A renormalized lower bound for a spin-½ chain with XZX, XZ and Z terms

Each site n ∈ ℤ has a spin ½, with Pauli matrices Xₙ, Yₙ, Zₙ, and

H = Σₙ [XₙZₙ₊₁Xₙ₊₂ + 0.75 XₙZₙ₊₁ + 0.5 Zₙ].

Bound the ground-state energy per site, e, by consistent marginals that a matrix-product tensor compresses.

Bounds are rounded outwards (lower ones down, upper ones up). Gaps come from the printed numbers.

Take the matrix-product state with A(↑) = [[4, −4], [4, 3]] and A(↓) = [[8, 1], [−1, −5]]. On the entries 11, 12, 22 of a symmetric M, its transfer map M → ΣAMAᵀ is [[80, −16, 17], [8, −45, −17], [17, 34, 34]], with leading eigenvalue 85.53. Contracting with the left and right fixed points [[0.746, −0.013], [−0.013, 0.254]] and [[0.746, 0.013], [0.013, 0.254]] (shown rounded) gives ⟨XₙZₙ₊₁Xₙ₊₂⟩ = −0.7721, ⟨XₙZₙ₊₁⟩ = −0.5422 and ⟨Zₙ⟩ = −0.4308, so e ≤ −1.3941. Bond dimension χ = 16 gives e ≤ −1.397200. The best product state found has −1.150587, which puts the correlation energy at about 0.246613. Gaps to −1.397200, in brackets below, are fractions of that.

Minimizing the energy over density matrices of a window whose left and right marginals agree gives e ≥ −1.463 on 3 sites (27%), −1.416 on 4 (7.6%), −1.4004 on 5 (1.3%), −1.4004 on 6 (1.3%) and −1.39788 on 7 (0.28%), the last in 3 s.

Beyond six sites, keep only ω = (1⊗W⊗1)ρ(1⊗W⊗1)ᵀ, of side 4χ², where W sends the inner spins to the product of their matrices: ↑↑ → [[0, −28], [28, −7]], ↑↓ → [[36, 24], [29, −11]], ↓↑ → [[36, −29], [−24, −11]], ↓↓ → [[63, 3], [−3, 24]], and so on. If R and L multiply in one more spin's matrix on the right and on the left, the next length's ω′ ⪰ 0 has tr_right ω′ = (1⊗R)ω(1⊗R)ᵀ and tr_left ω′ = (L⊗1)ω(L⊗1)ᵀ. The true state meets all these conditions whatever the tensor, so each entry below is a lower bound on e. A column ends when it stalls, closes the gap or grows costly.

sites | side of ρ | the tensor above | a χ = 3 tensor with energy −1.397122 | a χ = 4 tensor with energy −1.397192
8 | 256 | −1.39788 (0.28%), 0.3 s | −1.39788 (0.28%), 0.7 s | −1.39788 (0.28%), 4 s
12 | 4096 | −1.39736 (0.065%), 0.6 s | −1.397253 (0.021%), 1 s | −1.397245 (0.018%), 14 s
16 | 65536 | −1.39734 (0.057%), 0.7 s | −1.397219 (0.0077%), 3 s | −1.397205 (0.0020%), 29 s
24 | 2²⁴ | −1.39734 (0.057%), 1 s | −1.397218 (0.0073%), 4 s | −1.397202 (0.00081%), 58 s
32 | 2³² | not run | −1.397218 (0.0073%), 7 s | not run

Compression leaves a gap of 0.000002 at best in this table, 340 times smaller than the 0.000680 of seven full sites. A random χ = 2 tensor gives −1.39810 (0.36%) on 12 sites. Altogether −1.397202 ≤ e ≤ −1.397200. The lower bound comes from the table's entry for 24 sites and χ = 4, and the upper from the state with χ = 16, by separate certificates that are not printed.

uncertified mean | optimum on 24 sites, χ = 4 | a trial state of large χ
XₙZₙ₊₁Xₙ₊₂ | −0.7406 | −0.7406
XₙZₙ₊₁ | −0.5602 | −0.5602
Zₙ | −0.4730 | −0.4730